Closed-walk bounds for the Γ-matrix Kitaev model on the pendant-spin maple-leaf lattice, K = (3, 1, 2, 3)

Eight-level systems, each with seven anticommuting Hermitian matrices Γ that square to 1, sit on the infinite maple-leaf lattice with one extra site hanging from every site. Its 2D cell has twelve sites (A1 to A6, B1 to B6), and A6(0,−1) is A6 shifted by (0,−1) cells. Each cell's 21 bonds form four symmetry classes:
class 1, K₁ = 3: A1–A2, A1–A5, A2–A5, A3–A4, A3–A6, A4–A6 (making triangles)
class 2, K₂ = 1: A1–A6(0,−1), A2–A3, A4–A5(−1,0) (making dimers)
class 3, K₃ = 2: A1–A3(0,−1), A1–A4(1,0), A2–A4, A2–A6(0,−1), A3–A5, A5–A6(1,0) (making hexagons)
class 4, K₄ = 3: A1–B1, A2–B4, A3–B5, A4–B3, A5–B6, A6–B2 (to the pendant sites, making dimers)
A site uses a different Γ for each of its bonds in H = Σ K ΓᵢΓⱼ. Bound the ground-state energy per site, e, without assuming a flux sector.

Bounds are rounded outwards (lower ones down, upper ones up). Gaps come from the printed bounds.

Kitaev's mapping turns H into free Majorana fermions with conserved bond signs uᵢⱼ = −uⱼᵢ = ±1. For the best signs, e = −⟨|ε|⟩/2, averaged over the eigenvalues ε of Mᵢⱼ = iKuᵢⱼ. Row sums show |ε| ≤ 14. The moments μₙ = ⟨εⁿ⟩ count closed walks, and odd loops cancel against their reverses. Let w₁, w₂, w₃, w₄, w₅, w₆, w₇ be the mean product of iu around these loops, from −1 (π flux) to 1:
w₁: A2–A4–A3–A5, three squares a cell
w₂: A1–A2–A3–A5, six squares a cell
w₃: A1–A2–A4–A6–A3–A5, three hexagons a cell
w₄: A1–A5–A3–A4–A2–A6(0,−1), six hexagons a cell
w₅: A1–A2–A4–A3–A5–A4(1,0), six hexagons a cell
w₆: A1–A3(0,−1)–A5(0,−1)–A6(1,−1)–A2(1,0)–A4(1,0), one hexagon a cell
w₇: A1–A4(1,0)–A5–A3–A2–A6(0,−1), two hexagons a cell
With ΣK² = 36 at A1 and 9 at B1,
  μ₂ = 45/2
  μ₄ = 2397/2 + 72w₁ + 72w₂
  μ₆ = 78834 + 12636w₁ + 12096w₂ + 972w₃ + 432w₄ + 432w₅ + 64w₆ + 16w₇
  μ₈ = 11282085/2 + 1545264w₁ + 1442016w₂ + 200880w₃ + 105984w₄ + 105984w₅ + 16384w₆ + 3712w₇ + 95616v
where −1 ≤ v ≤ 1 averages the 105 further loops a cell that 8 steps can trace.

Cauchy–Schwarz gives e ≥ −√μ₂/2 ≥ −2.3718. An even polynomial that touches t = |ε| from above at 3 and 8 uses more:
  83520 + 13465t² − 170t⁴ + t⁶ − 63888t = (t − 3)²(t − 8)²(145 + 22t + t²) ≥ 0.
Averaging gives 63888⟨|ε|⟩ ≤ 523143/2 + 396w₁ − 144w₂ + 972w₃ + 432w₄ + 432w₅ + 64w₆ + 16w₇, which is at most 528055/2, at w₁ = 1, w₂ = −1, w₃ = 1, w₄ = 1, w₅ = 1, w₆ = 1 and w₇ = 1. So e ≥ −48005/23232 > −2.0664.

For a trial sector, take u = 1 along each bond as listed, but −1 on A1–A2, A1–A5 and A2–A4, repeated in every cell. Then w₁ = −1, w₂ = −1, w₃ = 1, w₄ = 1, w₅ = 1, w₆ = 1 and w₇ = 1, and this sector has μ₄ = 2109/2 and μ₆ = 56018. Hölder's inequality gives e ≤ −√(μ₂³/μ₄)/2 ≤ −1.6433, and polynomials under |ε| of degree 8 and 60 give −1.8011 and −1.9676. An uncertified band sum is −1.9677.

Any even polynomial above |ε| on [0, 14] bounds e from below once every loop is given its worst flux. A linear program picks one of each degree, and Sturm's theorem checks it. The last two columns describe the uncertified optimum, and like the gap they use the loop relations.
degree | loop types | e ≥ | with loop relations | relative gap to −1.9676 | touches at t | w₁, w₂, w₃, w₄
2 | 0 | −2.3718 | −2.3718 | 21% | 4.7 | –
4 | 2 | −2.2848 | −2.2848 | 16% | 4.4, 14.0 | −1, −1
6 | 7 | −2.0627 | −2.0590 | 4.6% | 2.8, 8.2 | −0.20, −0.20, 1, 1
8 | 26 | −2.0485 | −2.0398 | 3.7% | 2.6, 8.0, 14.0 | 0.05, −0.47, 1, 0.47
10 | 188 | −2.0141 | −1.9994 | 1.6% | 2.0, 6.8, 9.1 | −0.73, −0.73, 1, 1
Loops of types 1 and 2 merge into one of type 4, whose sign is their product. That relation requires w₁ − w₂ + w₄ ≤ 1. Without the relations, the optimum at degree 6 has w₁ = 0.70, w₂ = −1 and w₄ = 1, which makes the left side 2.7.

The best lower bound is the table's entry for degree 10 with loop relations, from a separate polynomial that isn't printed. So −1.9994 ≤ e ≤ −1.9676. The 0.0318 between the bounds is too wide for this energy argument to fix the sign of w₁, w₂ or w₃. Only w₁, w₂ and w₃ were tested in this way.